A lower bound worked in full for triplet germylene (GeH₂) with Ge–H1 at 1.8 Å, (4e, 4o)

The model geometry, chosen for the triplet, is C2v, with these bond lengths in Å: each Ge–H 1.54. Angle: H1–Ge–H2 120°. From there Ge–H1 is set to 1.8 Å, the pieces moving rigidly. H is the Coulomb Hamiltonian of 4 electrons in the 4 natural orbitals of a ³A″ CASSCF/cc-pVDZ solution, with 15 inner orbitals (11 a′, 4 a″) kept full.

Orbitals (Cs labels; main atomic weights):
1 (a′): σ(Ge–H1); H1 1s 47%, Ge 4p 30%
2 (a′): on Ge; Ge 4p 58%, Ge 4s 27%
3 (a″): Ge 4pπ
4 (a′): σ*(Ge–H1); Ge 4p 45%, H1 1s 43%

With E_pq = Σ_σ a†_pσ a_qσ, and leaving out the constant energy of the nuclei and inner orbitals, H = Σ h_pq E_pq + ½ Σ (pq|rs)(E_pq E_rs − δ_qr E_ps). The integrals below, rounded to whole millihartrees (mEh), define this finite model, whose lower bounds say nothing about the continuum. Those not related to them by permutation symmetry are zero.
h₁₁ = −1529, h₂₂ = −1234, h₃₃ = −1134, h₄₄ = −1051, h₁₂ = 2, h₁₄ = −17, h₂₄ = 62
(11|11) = 474, (22|22) = 382, (33|33) = 347, (44|44) = 481, (11|22) = 302, (11|33) = 290, (11|44) = 458, (22|33) = 318, (22|44) = 310, (33|44) = 294
(12|12) = 44, (13|13) = 23, (14|14) = 111, (23|23) = 37, (24|24) = 45, (34|34) = 17
(11|12) = 51, (11|14) = −52, (11|24) = −66, (12|14) = −49, (12|22) = −32, (12|24) = −27, (12|33) = −24, (12|44) = 56, (13|23) = −18, (13|34) = 15, (14|22) = 17, (14|24) = 46, (14|33) = 42, (14|44) = −72, (22|24) = 21, (23|34) = −4, (24|33) = 11, (24|44) = −62

Enclose its lowest triplet energy E by a trial state and a certificate short enough to check.

Energy bounds are rounded outwards (lower ones down, upper ones up), and floors on eigenvalues and the certificate's constant are rounded down. Gaps come from the printed energies.

The determinant Φ with occupations |2110⟩ and parallel open spins has E₀ = 2h₁₁ + h₂₂ + h₃₃ + (11|11) + 2(11|22) + 2(11|33) + (22|33) − (12|12) − (13|13) − (23|23) = −3554. These orthogonal functions have its spin:
E₄₁²Φ/2, with coupling to Φ (14|14) = 111, lies −2h₁₁ + 2h₄₄ − (11|11) + (44|44) − 2(11|22) − 2(11|33) + 2(22|44) + 2(33|44) + (12|12) + (13|13) − (24|24) − (34|34) = 992 above it
E₂₁E₄₁Φ, with coupling to Φ (12|14) = −49, lies −2h₁₁ + h₂₂ + h₄₄ − (11|11) + (22|22) − 2(11|22) − 2(11|33) + (22|33) + 2(22|44) + (33|44) + (12|12) + (13|13) − (24|24) − (34|34) = 734 above it
E₄₁E₄₂Φ, with coupling to Φ (14|24) = 46
E₄₂E₂₁Φ, with squared norm 2 and coupling to Φ h₁₄ + (11|14) + (12|24) + (14|22) + (14|33) = −37
On Φ and these, H − E₀ has the lower triangle [0; 111, 992; −49, 32, 734; 46, −62, 27, 913; −37, 9, 72, −57, 991]. The coefficients 1, −0.12, 0.07, −0.06, 0.03 give E ≤ −3554 − 20.3943/1.0247 ≤ −3573.90. Full CI, which is numerically exact, gives E ≤ −3575.183, so the correlation energy E₀ − E is 21.183 mEh.

On 4 electrons, H is a sum over pairs of K = (h + h′)/3 + v, where h and h′ act on the pair's two electrons and v is their repulsion. A triplet has on average 2 singlet and 4 triplet pairs. Each costs at least K's lowest eigenvalue for its spin (the D condition). The normalized pair 11 has 2×(−1529)/3 + 474 = −545.3, and 12 has (−1529 − 1234)/3 + 302 ± 44. Here are K's blocks, as rounded lower triangles, each with a floor on its eigenvalues that was proved by exact elimination.
Singlet 11, 12, 14, 22, 24, 33, 44: [−545.3; 73.1, −575.0; −81.6, −94.3, −291.0; 44.0, −44.3, −38.2, −440.7; −69.3, −15.7, 102.7, 58.9, −406.7; 23.0, −25.5, 21.2, 37.0, −5.7, −409.0; 111.0, 65.1, −109.8, 45.0, −58.5, 17.0, −219.7] ≥ −670.6
Singlet 13, 23, 34: [−574.7; −41.3, −434.3; 51.3, 27.7, −417.3] ≥ −603.4
Triplet 12, 14, 24: [−663.0; 3.7, −513.0; −38.3, 10.7, −496.7] ≥ −671.7
Triplet 13, 23, 34: [−620.7; −5.3, −508.3; −21.3, −35.7, −451.3] ≥ −624.2
So E ≥ −2×670.6 − 4×671.7 = −4028.0, a gap of 2138% of the correlation energy.

Holes give the Q condition. The full shell has the Fock elements F₁₁ = −1529 + 474 + 2×302 − 44 + 2×290 − 23 + 2×458 − 111 = 867, F₂₂ = −1234 + 382 + 2×302 − 44 + 2×318 − 37 + 2×310 − 45 = 882, F₃₃ = −1134 + 347 + 2×290 − 23 + 2×318 − 37 + 2×294 − 17 = 940, F₄₄ = −1051 + 481 + 2×458 − 111 + 2×310 − 45 + 2×294 − 17 = 1381, F₁₂ = 57, F₁₄ = −11 and F₂₄ = −36, and the energy tr(h + F) = −878. Its 4 holes have −F for h and the same repulsion, and form 2 singlet and 4 triplet pairs.
Singlet 11, 12, 14, 22, 24, 33, 44: [−104.0; 45.3, −237.0; −68.4, −103.0, −180.3; 44.0, −72.1, −38.2, −206.0; −69.3, −6.3, 83.0, 46.7, −399.3; 23.0, −25.5, 21.2, 37.0, −5.7, −279.7; 111.0, 65.1, −96.6, 45.0, −70.7, 17.0, −439.7] ≥ −523.9
Singlet 13, 23, 34: [−289.3; −61.0, −252.3; 60.7, 19.0, −462.7] ≥ −487.9
Triplet 12, 14, 24: [−325.0; −5.0, −402.3; −47.7, −9.0, −489.3] ≥ −503.2
Triplet 13, 23, 34: [−335.3; −25.0, −326.3; −30.7, −27.0, −496.7] ≥ −507.8
So E ≥ −878 − 2×523.9 − 4×507.8 = −3957.0, a gap of 1802%.

Subtracting squares first does better. Let γ_pq = ⟨E_pq⟩ and Γ_pq,rs = Σ_στ ⟨a†_pσ a†_qτ a_sτ a_rσ⟩ = Γ_qp,sr = Γ_rs,pq in a real state, so that ⟨H⟩ = Σ h_pq γ_pq + ½ Σ (pr|qs) Γ_pq,rs. ‖B‖² is ⟨B†B⟩ summed over any spin components, P†_pq = a†_p↑a†_q↓ + a†_q↑a†_p↓ (one term if p = q), and σ_pq = a†_p σ a_q with Pauli's matrices.
s₁ = ‖P†₁₁ + 0.39P†₁₂ + 0.17P†₄₄ − 0.13P†₂₄‖² = 1.3669 − 1.1521γ₁₁ − 0.169γ₂₂ − 0.0458γ₄₄ − 0.78γ₁₂ + 0.1014γ₁₄ + 0.0442γ₂₄ + 0.5Γ₁₁,₁₁ + 0.1521Γ₁₂,₁₂ + 0.1521Γ₁₂,₂₁ + 0.0169Γ₂₄,₂₄ + 0.0169Γ₂₄,₄₂ + 0.01445Γ₄₄,₄₄ + 0.78Γ₁₁,₁₂ − 0.26Γ₁₁,₂₄ + 0.17Γ₁₁,₄₄ − 0.1014Γ₁₂,₂₄ − 0.1014Γ₁₂,₄₂ + 0.1326Γ₁₂,₄₄ − 0.0442Γ₂₄,₄₄
s₂ = ‖P†₂₂ + 0.88P†₁₄ − 0.64P†₁₂ + 0.04P†₂₄‖² = 3.3712 − 1.184γ₁₁ − 1.4112γ₂₂ − 0.776γ₄₄ + 1.2096γ₁₂ + 0.0512γ₁₄ + 1.0464γ₂₄ + 0.4096Γ₁₂,₁₂ + 0.4096Γ₁₂,₂₁ + 0.7744Γ₁₄,₁₄ + 0.7744Γ₁₄,₄₁ + 0.5Γ₂₂,₂₂ + 0.0016Γ₂₄,₂₄ + 0.0016Γ₂₄,₄₂ − 1.1264Γ₁₂,₁₄ − 1.28Γ₁₂,₂₂ − 0.0512Γ₁₂,₂₄ − 1.1264Γ₁₂,₄₁ − 0.0512Γ₁₂,₄₂ + 1.76Γ₁₄,₂₂ + 0.0704Γ₁₄,₂₄ + 0.0704Γ₁₄,₄₂ + 0.08Γ₂₂,₂₄
s₃ = ‖P†₂₂ − 0.74P†₁₄ + 0.54P†₁₂ − 0.07P†₂₄‖² = 2.6882 − 0.8392γ₁₁ − 1.2965γ₂₂ − 0.5525γ₄₄ − 1.1836γ₁₂ + 0.0756γ₁₄ + 0.9392γ₂₄ + 0.2916Γ₁₂,₁₂ + 0.2916Γ₁₂,₂₁ + 0.5476Γ₁₄,₁₄ + 0.5476Γ₁₄,₄₁ + 0.5Γ₂₂,₂₂ + 0.0049Γ₂₄,₂₄ + 0.0049Γ₂₄,₄₂ − 0.7992Γ₁₂,₁₄ + 1.08Γ₁₂,₂₂ − 0.0756Γ₁₂,₂₄ − 0.7992Γ₁₂,₄₁ − 0.0756Γ₁₂,₄₂ − 1.48Γ₁₄,₂₂ + 0.1036Γ₁₄,₂₄ + 0.1036Γ₁₄,₄₂ − 0.14Γ₂₂,₂₄
s₄ = ‖E₁₃ − 0.29E₂₃ + 0.15E₄₃‖² = 1.1066γ₃₃ + Γ₁₃,₃₁ + 0.0841Γ₂₃,₃₂ + 0.0225Γ₃₄,₄₃ − 0.58Γ₁₃,₃₂ + 0.3Γ₁₃,₃₄ − 0.087Γ₂₃,₃₄
s₅ = ‖P†₁₄ − 0.87P†₁₁ − 0.14P†₄₄‖² = 2.7765 − 1.7569γ₁₁ − 1.0196γ₄₄ + 2.02γ₁₄ + 0.37845Γ₁₁,₁₁ + Γ₁₄,₁₄ + Γ₁₄,₄₁ + 0.0098Γ₄₄,₄₄ − 1.74Γ₁₁,₁₄ + 0.1218Γ₁₁,₄₄ − 0.28Γ₁₄,₄₄
s₆ = ‖P†₂₂ + 0.44P†₁₁ + 0.41P†₃₃ − 0.38P†₁₂‖² = 1.6505 − 0.338γ₁₁ − 1.1444γ₂₂ − 0.1681γ₃₃ + 1.0944γ₁₂ + 0.0968Γ₁₁,₁₁ + 0.1444Γ₁₂,₁₂ + 0.1444Γ₁₂,₂₁ + 0.5Γ₂₂,₂₂ + 0.08405Γ₃₃,₃₃ − 0.3344Γ₁₁,₁₂ + 0.44Γ₁₁,₂₂ + 0.1804Γ₁₁,₃₃ − 0.76Γ₁₂,₂₂ − 0.3116Γ₁₂,₃₃ + 0.41Γ₂₂,₃₃
s₇ = ‖σ₁₁ + 0.81σ₁₄ − 0.12σ₄₁ + 0.08σ₂₁‖² = 3.0624γ₁₁ + 1.9683γ₄₄ + 4.86γ₁₄ − 3Γ₁₁,₁₁ − 0.0128Γ₁₂,₁₂ − 0.0064Γ₁₂,₂₁ − 1.341Γ₁₄,₁₄ − 0.6705Γ₁₄,₄₁ − 0.48Γ₁₁,₁₂ − 4.14Γ₁₁,₁₄ − 0.3888Γ₁₁,₂₄ + 0.5832Γ₁₁,₄₄ + 0.0384Γ₁₂,₁₄ + 0.0192Γ₁₂,₄₁
s₈ = ‖E₃₄ − 0.58E₃₂ + 0.22E₁₃ + 0.15E₃₁‖² = 0.0225γ₁₁ + 0.3364γ₂₂ + 0.0484γ₃₃ + γ₄₄ − 0.174γ₁₂ + 0.3γ₁₄ − 1.16γ₂₄ + 0.0709Γ₁₃,₃₁ + 0.3364Γ₂₃,₃₂ + Γ₃₄,₄₃ + 0.066Γ₁₁,₃₃ − 0.2552Γ₁₂,₃₃ − 0.174Γ₁₃,₃₂ + 0.3Γ₁₃,₃₄ + 0.44Γ₁₄,₃₃ − 1.16Γ₂₃,₃₄
s₉ = ‖σ₄₄ − 0.45σ₂₄‖² = 3.6075γ₄₄ − 0.405Γ₂₄,₂₄ − 0.2025Γ₂₄,₄₂ − 3Γ₄₄,₄₄ + 2.7Γ₂₄,₄₄
s₁₀ = ‖E₂₃ + 0.29E₁₃ − 0.02E₄₃‖² = 1.0845γ₃₃ + 0.0841Γ₁₃,₃₁ + Γ₂₃,₃₂ + 0.0004Γ₃₄,₄₃ + 0.58Γ₁₃,₃₂ − 0.0116Γ₁₃,₃₄ − 0.04Γ₂₃,₃₄

In ⟨H⟩ − 226s₁ − 19s₂ − 75s₃ − 56s₄ − 69.3s₅ − 93s₆ − 7s₇ − 42s₈ − 17.8s₉ − 2.2s₁₀, these coefficients change:
constant: −1.3669×226 − 3.3712×19 − 2.6882×75 − 2.7765×69.3 − 1.6505×93 ≥ −920.5
γ₁₁: −1529 + 1.1521×226 + 1.184×19 + 0.8392×75 + 1.7569×69.3 + 0.338×93 − 3.0624×7 − 0.0225×42 ≈ −1052.38
γ₂₂: −1234 + 0.169×226 + 1.4112×19 + 1.2965×75 + 1.1444×93 − 0.3364×42 ≈ −979.46
γ₃₃: −1134 − 1.1066×56 + 0.1681×93 − 0.0484×42 − 1.0845×2.2 ≈ −1184.76
γ₄₄: −1051 + 0.0458×226 + 0.776×19 + 0.5525×75 + 1.0196×69.3 − 1.9683×7 − 42 − 3.6075×17.8 ≈ −1033.8
γ₁₂: 4 + 0.78×226 − 1.2096×19 + 1.1836×75 − 1.0944×93 + 0.174×42 ≈ 151.6
γ₁₄: −34 − 0.1014×226 − 0.0512×19 − 0.0756×75 − 2.02×69.3 − 4.86×7 − 0.3×42 ≈ −250.17
γ₂₄: 124 − 0.0442×226 − 1.0464×19 − 0.9392×75 + 1.16×42 ≈ 72.41
Γ₁₁,₁₁: 237 − 0.5×226 − 0.37845×69.3 − 0.0968×93 + 3×7 ≈ 109.77
Γ₁₂,₁₂: 302 − 0.1521×226 − 0.4096×19 − 0.2916×75 − 0.1444×93 + 0.0128×7 ≈ 224.63
Γ₁₂,₂₁: 44 − 0.1521×226 − 0.4096×19 − 0.2916×75 − 0.1444×93 + 0.0064×7 ≈ −33.41
Γ₁₃,₃₁: 23 − 56 − 0.0709×42 − 0.0841×2.2 ≈ −36.16
Γ₁₄,₁₄: 458 − 0.7744×19 − 0.5476×75 − 69.3 + 1.341×7 ≈ 342.3
Γ₁₄,₄₁: 111 − 0.7744×19 − 0.5476×75 − 69.3 + 0.6705×7 ≈ −9.39
Γ₂₂,₂₂: 191 − 0.5×19 − 0.5×75 − 0.5×93 = 97.5
Γ₂₃,₃₂: 37 − 0.0841×56 − 0.3364×42 − 2.2 ≈ 15.96
Γ₂₄,₂₄: 310 − 0.0169×226 − 0.0016×19 − 0.0049×75 + 0.405×17.8 ≈ 312.99
Γ₂₄,₄₂: 45 − 0.0169×226 − 0.0016×19 − 0.0049×75 + 0.2025×17.8 ≈ 44.39
Γ₃₃,₃₃: 173.5 − 0.08405×93 ≈ 165.68
Γ₃₄,₄₃: 17 − 0.0225×56 − 42 − 0.0004×2.2 ≈ −26.26
Γ₄₄,₄₄: 240.5 − 0.01445×226 − 0.0098×69.3 + 3×17.8 ≈ 289.96
Γ₁₁,₁₂: 102 − 0.78×226 + 0.3344×93 + 0.48×7 ≈ −39.82
Γ₁₁,₁₄: −104 + 1.74×69.3 + 4.14×7 ≈ 45.56
Γ₁₁,₂₂: 44 − 0.44×93 = 3.08
Γ₁₁,₂₄: −98 + 0.26×226 + 0.3888×7 ≈ −36.52
Γ₁₁,₃₃: 23 − 0.1804×93 − 0.066×42 ≈ 3.45
Γ₁₁,₄₄: 111 − 0.17×226 − 0.1218×69.3 − 0.5832×7 ≈ 60.06
Γ₁₂,₁₄: −132 + 1.1264×19 + 0.7992×75 − 0.0384×7 ≈ −50.93
Γ₁₂,₂₂: −64 + 1.28×19 − 1.08×75 + 0.76×93 = −50
Γ₁₂,₂₄: −54 + 0.1014×226 + 0.0512×19 + 0.0756×75 ≈ −24.44
Γ₁₂,₃₃: −36 + 0.3116×93 + 0.2552×42 ≈ 3.7
Γ₁₂,₄₁: −98 + 1.1264×19 + 0.7992×75 − 0.0192×7 ≈ −16.79
Γ₁₂,₄₂: 34 + 0.1014×226 + 0.0512×19 + 0.0756×75 ≈ 63.56
Γ₁₂,₄₄: 92 − 0.1326×226 ≈ 62.03
Γ₁₃,₃₂: −36 + 0.58×56 + 0.174×42 − 0.58×2.2 ≈ 2.51
Γ₁₃,₃₄: 30 − 0.3×56 − 0.3×42 + 0.0116×2.2 ≈ 0.63
Γ₁₄,₂₂: −54 − 1.76×19 + 1.48×75 = 23.56
Γ₁₄,₂₄: 112 − 0.0704×19 − 0.1036×75 ≈ 102.89
Γ₁₄,₃₃: 30 − 0.44×42 = 11.52
Γ₁₄,₄₂: 92 − 0.0704×19 − 0.1036×75 ≈ 82.89
Γ₁₄,₄₄: −144 + 0.28×69.3 ≈ −124.6
Γ₂₂,₂₄: 42 − 0.08×19 + 0.14×75 = 50.98
Γ₂₂,₃₃: 37 − 0.41×93 = −1.13
Γ₂₃,₃₄: −8 + 0.087×56 + 1.16×42 + 0.04×2.2 = 45.68
Γ₂₄,₄₄: −124 + 0.0442×226 − 2.7×17.8 ≈ −162.07
Sharing each, unrounded, among its equal moments gives new integrals, and a new K.
Singlet 11, 12, 14, 22, 24, 33, 44: [−482.05; 7.57, −486.06; −26.75, −21.79, −362.48; 3.08, 0.38, 16.66, −457.97; −25.82, −22.14, 118.16, 53.12, −313.71; 3.45, 2.61, 8.15, −1.13, −5.66, −458.47; 60.06, 43.86, −147.07, 45.00, −97.53, 17.00, −109.29] ≥ −492.41
Singlet 13, 23, 34: [−491.88; 2.52, −387.44; 0.62, 45.91, −471.78] ≥ −492.39
Triplet 12, 14, 24: [−419.23; −5.00, −343.70; −2.31, 35.27, −402.48] ≥ −419.57
Triplet 13, 23, 34: [−419.55; 0.01, −419.37; 0.01, −0.23, −419.26] ≥ −419.57
So E ≥ −920.5 − 2×492.41 − 4×419.57 = −3583.60, a gap of 40%, and with the short trial state −3583.60 ≤ E ≤ −3573.90.

What each square buys, with the weights optimized afresh each time:
square | E ≥ with those up to it | E ≥ with all but it
s₁ | −3875 | −3809
s₂ | −3783 | −3604.3
s₃ | −3743.5 | −3654.0
s₄ | −3705.2 | −3690.8
s₅ | −3661.8 | −3677.9
s₆ | −3628.8 | −3660.4
s₇ | −3612.4 | −3601.2
s₈ | −3589.7 | −3609.2
s₉ | −3584.2 | −3588.4
s₁₀ | −3583.1 | −3584.2

A semidefinite program over all squares of aa, a†a† and a†a (DQG) certifies −3577.22 (a gap of 9.6%, in 0.02 s). Adding T1 and T2′, the sums of two squares of cubic operators whose three-electron terms cancel, gives −3575.186 (a gap of 0.014%, in 0.08 s).